Frustrated array of π junctions at offset charge 1/2 on the kagome lattice: moment bootstrap

On the infinite kagome lattice (corner-sharing triangles), each site has a phase θ and an integer charge n = −i∂/∂θ. A site has 4 neighbours. With ν = n − 1/2 and θ_ij = θ_i − θ_j,
H = ½ Σ ν_i² + (2/3) Σ_⟨ij⟩ cos θ_ij.
Bound the ground-state energy per site, e.

Bounds and proved ranges are rounded outwards (lower ends down, upper ends up). Gaps come from the rounded bounds.

A first lower bound is an uncertainty relation. Let C + iS = −(2/3) Σ_j exp i(θ − θ_j) around a site, so that C² + S² ≤ 64/9. For A = ν − i(0.4)S, A†A ≥ 0 reads ν² ≥ 0.4C − 0.16S². A site's energy is at least ½ν² − ½C ≥ 0.08C² − 0.3C − 128/225, so e ≥ −0.851. Using instead ν² ≥ 1/4 and C ≤ 8/3 gives −29/24.

Trial states give the upper bounds −0.157 from a mean-field product with ⟨n⟩ = 0.50 and |⟨exp iθ⟩| = 0.75; −0.172 from a product of clusters of 3 sites.

The bootstrap works with the moments of a large periodic lattice's ground state, which stays a ground state when averaged over the space group, complex conjugation, the global phase and (θ, ν) → (−θ, −ν). Let 1 be a neighbour of site 0, with a prime for another such neighbour, and average over the choices. Products are Weyl-ordered. Then
e = ½⟨ν²⟩ + (4/3)⟨cos(θ₀ − θ₁)⟩.
Minimizing this under constraints that the ground state obeys gives a lower bound. For any operators O, the matrix ⟨O†O′⟩ is positive (positivity), and ⟨[H, O]⟩ = 0 (stationarity). As no O can lower the energy, the matrix G(O, O′) = ½⟨O†[H, O′] + O′†[H, O]⟩ is positive too (stability). For example,
⟨[H, ν₀ exp i(θ₀ − θ₁)]⟩ = 1/3 + ⟨cos(θ₁ − θ₁′)⟩ − ⟨ν₀ν₁ cos(θ₀ − θ₁)⟩ + ⟨ν₀² cos(θ₀ − θ₁)⟩ − (1/3)⟨cos(2θ₀ − 2θ₁)⟩ − ⟨cos(2θ₀ − θ₁ − θ₁′)⟩ = 0
G(ν, ν) = −(4/3)⟨cos(θ₀ − θ₁)⟩
G(exp(iθ), exp(iθ)) = 1/2
G(ν exp(iθ), ν exp(iθ)) = 1/8 + (3/2)⟨ν²⟩ − (4/3)⟨cos(θ₀ − θ₁)⟩
G(exp(iθ), ν exp(iθ)) = 1/4 + ⟨ν²⟩

The first rung is positivity for the operators 1, ν₀, and ν_j and exp ±iθ_0j for the 4 neighbours j of site 0. Later rungs add stationarity and stability, which grow with the moments in use, and these groups of operators (not counting any that the first rung has):
phases (27 operators): exp iθ within three steps
far (28 operators): ν and exp iθ_ij on bonds with an end within one step
two-step (28 operators): exp iθ_ik for two-step paths ijk that contain site 0
doubles (44 operators): exp 2iθ_ij on bonds at site 0, and exp ±i(θ_ji + θ_jk) for paths ijk that contain site 0
kicks (26 operators): exp iθ_i times 1, ν_i, ν_j or exp iθ_ij on the same bonds
currents (16 operators): ν_i exp ±iθ_ij there
integers: ⟨O†N(N − 1)O′⟩ is positive for phase factors O, as N = n₀ or n₀ + n_j is a whole number
Each dual certificate is checked in interval arithmetic. Its residual is controlled by a priori bounds from ⟨ν²⟩ ≤ 3.0, which holds because e is at most the energy of n = 0.

Each row keeps the earlier constraints. Where there was a choice, the first column shows the gap that each candidate would leave, and the best was taken. Gaps to −0.172 are relative to the best trial state's gain over the state n = 0, which is 1/8 + 0.172 = 0.297.
gap if added | added | moments | largest matrix | e ≥ | gap | seconds (other candidates excluded)
– | first rung | 11 | 14 | −0.379 | 70% | 0.01
phases 70%, far 66%, two-step 58%, doubles 47%, kicks 48%, currents 48%, integers 69%, stationarity 70%, stability 70% | doubles | 114 | 58 | −0.313 | 47% | 0.07
phases 47%, far 42%, two-step 39%, kicks 42%, currents 37%, integers 47%, stationarity 47%, stability 47% | currents | 139 | 74 | −0.283 | 37% | 0.1
phases 37%, far 35%, two-step 34%, kicks 37%, integers 35%, stationarity 37%, stability 37% | two-step | 248 | 102 | −0.273 | 34% | 0.2
phases 34%, far 33%, kicks 34%, integers 31%, stationarity 34%, stability 34% | integers | 370 | 102 | −0.263 | 31% | 0.2
phases 31%, far 30%, kicks 31%, stationarity 30%, stability 29% | stability | 466 | 102 | −0.258 | 29% | 0.9
phases 29%, far 28%, kicks 29%, stationarity 29% | far | 697 | 126 | −0.255 | 28% | 2
phases 28%, kicks 28%, stationarity 28% | stationarity | 697 | 126 | −0.254 | 28% | 2
phases 28%, kicks 28% | phases | 707 | 126 | −0.254 | 28% | 2
– | kicks | 834 | 126 | −0.254 | 28% | 2
The last rung has 79 stationarity equations. Its gap is 33% without currents, 33% without integers, 31% without doubles, 29% without two-step, 29% without far, 29% without stability and still 28% without any one of stationarity, kicks or phases.

Some optimal moments of the first and last rungs follow. They are uncertified, and quantities at an optimum use their unrounded values. Extremizing a moment on the last rung, with the energy held below the best trial state's, proves a range for it. A dash marks a first-rung moment that isn't in e.
moment | first rung | last rung | proved range
⟨ν²⟩ | 0.22 | 0.34 | 0.27 to 0.57
⟨cos(θ₀ − θ₁)⟩ | −0.37 | −0.32 | −0.35 to −0.23
⟨ν₀ν₁⟩ | – | −0.07 | −0.18 to 0.14
⟨cos(2θ₀ − 2θ₁)⟩ | – | −0.07 | −0.13 to 0.20
At the last optimum, G(exp(iθ), ν exp(iθ))² ≤ G(exp(iθ), exp(iθ)) G(ν exp(iθ), ν exp(iθ)) reads 0.593² ≤ 0.500 × 1.06. In all, −0.254 ≤ e ≤ −0.172. Fitted to the last rung's moments, the operator A ≈ ν₀ + 0.46i Σ_j sin θ_0j + 0.083i Σ_j sin 2θ_0j has ⟨A†A⟩ = 0.029 before rounding, against 0.34 for its first term alone, so its square is a nearly tight constraint.

With doubles, currents, two-step, integers and stability added, at other Josephson couplings:
factor | e ≥ | trial state's e | ⟨ν²⟩
1/4 | 0.042 | 0.072 | 0.249 to 0.337
1/2 | −0.051 | 0.003 | 0.24 to 0.43
2 | −0.72 | −0.60 | 0.29 to 0.83
4 | −1.74 | −1.60 | 0.50 to 1.18